Handy–Bessis bounds for the well 0.1x¹⁰ + 0.5x⁶ + x⁴

A particle on the whole line has H = p² + V, with V = 0.1x¹⁰ + 0.5x⁶ + x⁴ and ħ = 2m = 1. Bound the lowest level, E₀.

Bounds, including derived ones, are rounded outwards (lower ones down, upper ones up). Widths come from the printed numbers.

The lowest state has no node, so μₜ = ∫xᵗψ dx are the moments of a positive measure. For a test function h, (H − E)h = R with
  R = −h″ + (0.1x¹⁰ + 0.5x⁶ + x⁴ − E)h.
At E = E₀, ∫Rψ dx = 0. Taking h = xᵗ for even t gives
  0.1μₜ₊₁₀ + 0.5μₜ₊₆ + μₜ₊₄ − Eμₜ − t(t − 1)μₜ₋₂ = 0
With μ₀ = 1, in terms of E, μ₂, μ₄, μ₆ and μ₈,
  μ₁₀ = 10E − 10μ₄ − 5μ₆
  μ₁₂ = 20 + 10Eμ₂ − 10μ₆ − 5μ₈
  μ₁₄ = −50E + 120μ₂ + 50μ₄ + 10Eμ₄ + 25μ₆ − 10μ₈
  μ₁₆ = −100 − 100E − 50Eμ₂ + 400μ₄ + 100μ₆ + 10Eμ₆ + 25μ₈
  μ₁₈ = −200 + 250E − 600μ₂ − 100Eμ₂ − 250μ₄ − 50Eμ₄ + 535μ₆ + 100μ₈ + 10Eμ₈

Their Hankel matrix must be positive. For instance,
  μ₆μ₁₀ − μ₈² = 10Eμ₆ − 10μ₄μ₆ − 5μ₆² − μ₈² ≥ 0
  μ₈μ₁₂ − μ₁₀² = −100E² + 200Eμ₄ + 100Eμ₆ + 20μ₈ + 10Eμ₂μ₈ − 100μ₄² − 100μ₄μ₆ − 25μ₆² − 10μ₆μ₈ − 5μ₈² ≥ 0
Where that fails, some h has R > 0, which the integral above forbids at E₀. At E = 1.1,
  h = x⁴ − 6x² + 10
  h″ = 12x² − 12
  R = 0.1x¹⁴ − 0.6x¹² + 1.5x¹⁰ − 2x⁸ − x⁶ + 8.9x⁴ − 5.4x² + 1
R is positive, with minimum 0.13 at x ≈ ±0.578. As h > 0 too, the local energy E + R/h exceeds E, and E₀ > 1.1 (Barta).
At E = 1.6,
  h = x⁶ − 13x⁴ + 60x² − 77
  h″ = 30x⁴ − 156x² + 120
  R = 0.1x¹⁶ − 1.3x¹⁴ + 6.5x¹² − 13.2x¹⁰ + 17x⁸ + 19.9x⁶ − 86.2x⁴ + 60x² + 3.2
R is positive, with minimum 2.8 at x ≈ ±1.13. Here h changes sign at x ≈ ±1.43. Kept only where h < 0, so that hR < 0, the test function is a trial state of energy below E, so E₀ < 1.6.
The table has the best bounds found as more moments are used, each with an exactly checked h. Diagonalization guides the search for E. The interval's width is relative to the first excitation energy, E₁ − E₀ ≈ 3.54.

moments up to | largest parity block | E₀ | width | seconds
x¹⁰ | 3 | ≥ −0.1 | — | 0.02
x¹² | 4 | ≥ −0.1 | — | 0.03
x¹⁴ | 4 | ≥ 1.17 | — | 0.03
x¹⁶ | 5 | [1.18, 1.49] | 0.088 | 0.04
x²⁰ | 6 | [1.290, 1.315] | 0.0071 | 0.04
x²⁴ | 7 | [1.2993, 1.3013] | 5.6×10⁻⁴ | 0.06
x²⁸ | 8 | [1.29951, 1.30026] | 2.1×10⁻⁴ | 0.07
x³² | 9 | [1.299958, 1.30005] | 2.6×10⁻⁵ | 0.08
x⁴⁰ | 11 | [1.2999941, 1.2999959] | 5.1×10⁻⁷ | 0.1

Any positive factor may multiply both the measure and the test function, which changes the recursion. With moments up to x¹⁶, and factors scaled to the diagonalized state's size:

factor | E₀ | width
exp(−0.4x²) | [1.274, 1.59] | 0.089
exp(−x²) | [1.13, 1.342] | 0.060
exp(−2x²) | [1.24, 1.59] | 0.099
exp(−0.3x⁴) | [1.01, 1.40] | 0.11
exp(−0.6x⁴) | [−74.4, 1.48] | 21
exp(−1.6x⁴) | ≤ 2.1 | —

With the factor exp(−x²),
  R = −h″ + 4xh′ + (0.1x¹⁰ + 0.5x⁶ + x⁴ − 4x² + 2 − E)h
  0.1μₜ₊₁₀ + 0.5μₜ₊₆ + μₜ₊₄ − 4μₜ₊₂ + [2(2t + 1) − E]μₜ − t(t − 1)μₜ₋₂ = 0
At E = 1.26,
  h = x⁸ − 5x⁶ − 2x⁴ + 17x² + 48
  h′ = 8x⁷ − 30x⁵ − 8x³ + 34x
  h″ = 56x⁶ − 150x⁴ − 24x² + 34
  R = 0.1x¹⁸ − 0.5x¹⁶ + 0.3x¹⁴ + 0.2x¹² − 5.2x¹⁰ + 59.24x⁸ − 130.7x⁶ + 96.52x⁴ − 19.42x² + 1.52
R is positive, with minimum 0.36 at x ≈ ±0.366. Also h > 0, so E₀ > 1.26.
At E = 1.36,
  h = x⁶ + 2x⁴ − 6x² − 18
  h′ = 6x⁵ + 8x³ − 12x
  h″ = 30x⁴ + 24x² − 12
  R = 0.1x¹⁶ + 0.2x¹⁴ − 0.1x¹² + 0.2x¹⁰ − 5x⁸ + 1.64x⁶ + 9.28x⁴ − 3.84x² + 0.48
R is positive, with minimum 0.088 at x ≈ ±0.453. Here h changes sign at x ≈ ±1.64, so E₀ < 1.36.

moments up to | E₀ with this factor | width | seconds
x¹⁰ | ≥ −0.5 | — | 0.02
x¹² | [1.06, 2.6] | 0.44 | 0.03
x¹⁴ | [1.06, 1.46] | 0.11 | 0.04
x¹⁶ | [1.13, 1.342] | 0.060 | 0.04
x²⁰ | [1.2960, 1.324] | 0.0079 | 0.05
x²⁴ | [1.2965, 1.3006] | 0.0012 | 0.06
x²⁸ | [1.29991, 1.3006] | 1.9×10⁻⁴ | 0.07
x³² | [1.29991, 1.300007] | 2.7×10⁻⁵ | 0.09
x⁴⁰ | [1.2999932, 1.29999522] | 5.7×10⁻⁷ | 0.2

Together, these bounds put E₀ in [1.2999941, 1.29999522].

Perturbation theory about the oscillator 4x², whose lowest state is exp(−x²), multiplies that state by 1 + h₁ + h₂ + …, with
  h₁ = (92625x² − 40650x⁴ − 11440x⁶ − 2160x⁸ − 768x¹⁰)/307200
Its partial sums, of the terms as rounded, compare with the best bounds on E₀ as follows.

order | energy term | sum | (sum − nearer bound)/(E₁ − E₀)
0 and 1 | 2861/2048 ≈ 1.3970 | 1.3970 | 0.027
2 | ≈ −0.5345 | 0.8625 | −0.12
3 | ≈ 13.8250 | 14.6875 | 3.8
4 | ≈ −1337.4083 | −1322.7208 | −370

Let E* be the lowest level for odd states. With test functions x exp(−x²) h,
  R = −h″ + (4x − 2x⁻¹)h′ + (0.1x¹⁰ + 0.5x⁶ + x⁴ − 4x² + 6 − E)h
  0.1μₜ₊₁₀ + 0.5μₜ₊₆ + μₜ₊₄ − 4μₜ₊₂ + [2(2t + 3) − E]μₜ − t(t + 1)μₜ₋₂ = 0
  μ₁₀ = −60 + 10E + 40μ₂ − 10μ₄ − 5μ₆
  μ₁₂ = 60 − 140μ₂ + 10Eμ₂ + 40μ₄ − 10μ₆ − 5μ₈
  μ₁₄ = 300 − 50E − 170μ₄ + 10Eμ₄ + 65μ₆ − 10μ₈
At E = 4.8,
  h = x⁸ − 4x⁶ − 5x⁴ + 11x² + 58
  h′ = 8x⁷ − 24x⁵ − 20x³ + 22x
  h″ = 56x⁶ − 120x⁴ − 60x² + 22
  R = 0.1x¹⁸ − 0.4x¹⁶ + 0.1x¹² − 4.7x¹⁰ + 49.7x⁸ − 112.8x⁶ + 96x⁴ − 30.8x² + 3.6
R is positive, with minimum 0.32 at x ≈ ±0.517. Also h > 0, so E* > 4.8.
At E = 5.1,
  h = x⁴ − x² − 5.2
  h′ = 4x³ − 2x
  h″ = 12x² − 2
  R = 0.1x¹⁴ − 0.1x¹² − 0.02x¹⁰ + 0.5x⁸ − 7.6x⁶ + 15.7x⁴ − 8.1x² + 1.32
R is positive, with minimum 0.089 at x ≈ ±0.582. Here h changes sign at x ≈ ±1.68, so E* < 5.1.
Moments up to x⁴⁰ put E* in [4.842918, 4.8429256], and E* − E₀ in [3.54292278, 3.54293150].